A strict-correlation bound on the ground state of three electrons hopping on 6 sites in a row

A finite lattice model has three spin-polarized electrons, at most one per site. The sites are at A 0, B 1, C 2, D 3, E 4, F 5. The Coulomb pair energy 120/r is rounded to w = 120, 60, 40, 30, 24 at distances r = 1, 2, 3, 4, 5. An attraction −w to E (−170 on the site itself) gives the rounded site energies v = A −30, B −40, C −60, D −120, E −170, F −120. With n_i counting the particles on site i, the Hamiltonian is Ĥ = T + Σ v_i n_i + W, where W is the total repulsion and T hops with amplitude −t = −50 along the bonds AB, BC, CD, DE, EF. E₀ is its lowest eigenvalue.

Bounds are rounded outwards (lower ones down, upper ones up). Gaps come from the printed numbers.

The pair energies are
    B   C   D   E   F
A 120  60  40  30  24
B     120  60  40  30
C         120  60  40
D             120  60
E                 120

Upper bounds. Without hopping, a best configuration (list of occupied sites) is ADF, with repulsion 40 + 24 + 60 = 124 and site energy −270, so E₀ ≤ −146. A trial vector from diagonalizing 20 states gives E₀ ≤ −284.94, with ⟨n⟩ = A 0.50, B 0.44, C 0.23, D 0.64, E 0.48, F 0.72 (rounding makes them total 3.01). Gaps are relative to the 138.94 that hopping gains.

Lower bounds. For any potential u, Ĥ = (T + Σ (v_i + u_i) n_i) + (W − Σ u_i n_i). The first part describes free fermions, and is at least the sum of its lowest filled levels, which are rounded down here. The second is classical, and is at least its minimum over the 20 configurations.
1. Take u = 0. The filled levels sum to −223.19 − 145.16 − 102.26 = −470.61. The classical minimum is 124, at ACF (tied with ADF). So E₀ ≥ −346.61 (gap 44%).
2. Take u = −v, which leaves bare hopping. The filled levels sum to −90.10 − 62.35 − 22.26 = −174.71. The classical minimum is 124 − 270 = −146, at ADF (tied with AEF). So E₀ ≥ −320.71 (gap 26%).
3. Take the mean field of the trial occupations, Σ_{j≠i} w_ij ⟨n_j⟩, rounded and shifted: u = (0, 43, 93, 51, 86, 6). The filled levels sum to −164.35 − 103.38 − 72.22 = −339.95. The classical minimum is 150 − 179 = −29, at ACE. So E₀ ≥ −368.95 (gap 60%).
4. Maximize over u, which is Kohn–Sham theory with the strictly correlated functional, and round: u = (0, 26, 56, 96, 136, 70). The filled levels sum to −115.17 − 88.86 − 52.24 = −256.27. The classical minimum is 150 − 192 = −42, at ACE (tied with ADE, ADF, BDF, BEF and CEF). So E₀ ≥ −298.27 (gap 9.6%).

Before u is rounded, mixtures of the free ground states and of the classical minima share one density, A 0.52, B 0.45, C 0.37, D 0.55, E 0.45, F 0.66 (uncertified). The determinant of the filled levels is itself a trial state, with energy at most −278.0. The gap of 13.33 has two sources: the trial vector lies 4.18 above step 4's sum of levels and 9.15 above its classical minimum. Eight of the vector's likeliest configurations are
configuration | repulsion W | Σu | W − Σu above its minimum | probability
ADF | 40 + 24 + 60 = 124 | 166 | 0 | 0.208
BDF | 60 + 30 + 60 = 150 | 192 | 0 | 0.202
ADE | 40 + 30 + 120 = 190 | 232 | 0 | 0.099
BEF | 40 + 30 + 120 = 190 | 232 | 0 | 0.096
BDE | 60 + 40 + 120 = 220 | 258 | 4 | 0.084
AEF | 30 + 24 + 120 = 174 | 206 | 10 | 0.076
ACE | 60 + 30 + 60 = 150 | 192 | 0 | 0.053
ACF | 60 + 24 + 40 = 124 | 126 | 40 | 0.051

Changing the hopping, with u optimized anew and each gap relative to that hopping's gain:
t | E₀ ≥, with u = 0 | E₀ ≥, best u | E₀ ≤ | gap
2 | −286.1 | −148.854 | −148.555 | 12%
8 | −287.1 | −163.38 | −160.48 | 20%
20 | −293.0 | −198.35 | −192.04 | 14%
50 | −346.7 | −298.27 | −284.94 | 9.6%
80 | −441.9 | −401.76 | −384.43 | 7.3%
200 | −851.6 | −819.69 | −796.34 | 3.6%